A ground-state bootstrap for a spin-½ chain with XYY, YYX, ZZ, X and Z terms

Each site n ∈ ℤ has a spin ½, with Pauli matrices Xₙ, Yₙ, Zₙ, and

H = Σₙ [−XₙYₙ₊₁Yₙ₊₂ − YₙYₙ₊₁Xₙ₊₂ − 0.75 ZₙZₙ₊₁ + Xₙ − 0.25 Zₙ].

Without a trial state, bound ⟨YₙYₙ₊₁Xₙ₊₂⟩ and the energy per site, e, in every translation-invariant ground state.

Bounds are rounded outwards (lower ones down, upper ones up). Widths and percentages come from the printed bounds.

A ground state is stationary and no local operator A can lower its energy, so ⟨[H, A]⟩ = 0 and ⟨A†[H, A]⟩ ≥ 0. Here

[H, Xₙ] = 2i(−0.25Yₙ − 0.75Zₙ₋₁Yₙ − 0.75YₙZₙ₊₁ + Xₙ₋₂Yₙ₋₁Zₙ + Xₙ₋₁ZₙYₙ₊₁ + Yₙ₋₁ZₙXₙ₊₁ + ZₙYₙ₊₁Xₙ₊₂),
[H, Yₙ] = 2i(0.25Xₙ + Zₙ + 0.75Zₙ₋₁Xₙ + 0.75XₙZₙ₊₁ − Yₙ₋₂Yₙ₋₁Zₙ − ZₙYₙ₊₁Yₙ₊₂),
[H, Zₙ] = 2i(−Yₙ − Xₙ₋₂Yₙ₋₁Xₙ + Yₙ₋₂Yₙ₋₁Yₙ − Xₙ₋₁XₙYₙ₊₁ − Yₙ₋₁XₙXₙ₊₁ − XₙYₙ₊₁Xₙ₊₂ + YₙYₙ₊₁Yₙ₊₂).

A semidefinite program over locally translation-invariant density matrices on four spins gives only ⟨YₙYₙ₊₁Xₙ₊₂⟩ ≥ −0.708. Each line adds one equation, or the real part of one inequality, rescaled and with its strings translated to the origin. It was picked for its gain and brevity, from up to 12 violated ones tried at that step. Its value at the previous optimum and the program's new bound follow.
- A = Y₁X₂ − iZ₁X₂: ⟨8X₁ − 3Z₁ − 2X₁Z₂ − 8Y₁Y₂ − 12Z₁Z₂ − 8X₁Y₂Y₃ − 6X₁Z₂Z₃ − 24Y₁Y₂X₃ − 8X₁Y₂Y₃X₄⟩ ≤ −8 (was 16.97), and now ⟨YₙYₙ₊₁Xₙ₊₂⟩ ≥ −0.369.
- A = Y₁ − 2iZ₁ + 2iZ₁X₂: ⟨20X₁ − 5Z₁ − 32X₁X₂ − 12Y₁Y₂ − 30Z₁Z₂ − 68X₁Y₂Y₃ − 100Y₁Y₂X₃ + 16Y₁Y₂X₄ + 32X₁Y₂Y₃X₄ + 32Y₁Y₂X₃X₄⟩ ≤ −16 (was 48.31), and now ⟨YₙYₙ₊₁Xₙ₊₂⟩ ≥ −0.296.
- A = Y₂ − iZ₁X₂: ⟨4X₁ − 6Z₁Z₂ + 3Z₁Z₃ − 4X₁Y₂Y₃ + 4Y₁X₂Y₃ − 8Y₁Y₂X₃⟩ ≤ −3 (was −1.39), and now ⟨YₙYₙ₊₁Xₙ₊₂⟩ ≥ −0.231.
- A = X₁ + iY₁Z₂: ⟨4X₁ − 6Z₁Z₂ + 3Z₁Z₃ − 8X₁X₂X₃ − 8X₁Y₂Y₃ + 4Y₁X₂Y₃ − 12Y₁Y₂X₃⟩ ≤ −3 (was −1.44), and now ⟨YₙYₙ₊₁Xₙ₊₂⟩ ≥ −0.203.

Starting afresh from e ≤ 1.936:
- A = 3Y₁Y₂ − iZ₁Y₂: ⟨80X₁ − 19Z₁ + 24X₁X₂ − 6X₁Z₂ − 48Y₁Y₂ − 60Z₁Z₂ − 88X₁Y₂Y₃ − 18X₁Z₂Z₃ − 80Y₁Y₂X₃ − 24X₁X₂Y₃Y₄⟩ ≤ −24 (was 193.50), and now e ≤ 0.312.
- A = X₁ + 2X₂ − X₁X₂: ⟨7Z₁ − 4X₁Z₂ − 36Y₁Y₂ − 2Z₁X₂ + 36Z₁Z₂ + 48X₁Y₂Y₃ − 28X₁Z₂Z₃ + 48Y₁Y₂X₃ − 22Z₁Z₂X₃ − 24X₁Y₂Y₃X₄⟩ ≥ 0 (was −67.80), and now e ≤ 0.149.
- A = Y₂ − iZ₁X₂: ⟨4X₁ − 6Z₁Z₂ + 3Z₁Z₃ − 4X₁Y₂Y₃ + 4Y₁X₂Y₃ − 8Y₁Y₂X₃⟩ ≤ −3 (was 0.06), and now e ≤ 0.091.
The short conditions tried left ⟨YₙYₙ₊₁Xₙ₊₂⟩ ≤ 0.708 almost or wholly unchanged.

The state may be averaged over complex conjugation and over the Pauli strings that commute with H, which settles many equations. With the remaining ones that fit the window (for single strings A within it), and the inequalities of all A on k adjacent spins, the bounds are as follows. Widths are those of e, relative to the estimate |e| ≈ 1.98394 from the trial state below.

spins | k | equations | ⟨YₙYₙ₊₁Xₙ₊₂⟩ | e | width / |e| | time
3 | 1 | 1 | −0.579 to 1 | −2.873 to 0.190 | 154% | 0.07 s
4 | 2 | 5 | −0.045 to 0.708 | −2.081 to −0.245 | 93% | 0.2 s
5 | 3 | 22 | 0.309 to 0.522 | −2.020 to −1.102 | 46% | 2 s
6 | 3 | 94 | 0.335 to 0.486 | −2.019 to −1.160 | 43% | 28 s

A matrix-product state of bond dimension 32 has ⟨YₙYₙ₊₁Xₙ₊₂⟩ = 0.4376 and proves e ≤ −1.98394. On five spins:

conditions | ⟨YₙYₙ₊₁Xₙ₊₂⟩
equations only | −0.559 to 0.554
equations, k = 1 | −0.348 to 0.554
equations, k = 2 | 0.001 to 0.547
equations, k = 3 | 0.309 to 0.522
e ≤ −1.98394 only | 0.406 to 0.527
equations, k = 3, e ≤ −1.98394 | 0.431 to 0.492

The interval from commutators, of width 0.213, is 1.8 times wider than the one from the trial energy, of width 0.121. On five spins positivity alone gives e ≥ −2.020, and commutators add nothing to these digits. Without a trial state, the best bounds are 0.335 ≤ ⟨YₙYₙ₊₁Xₙ₊₂⟩ ≤ 0.486 and −2.019 ≤ e ≤ −1.160. They come from the first table's row for six spins. The programs' certificates are not printed.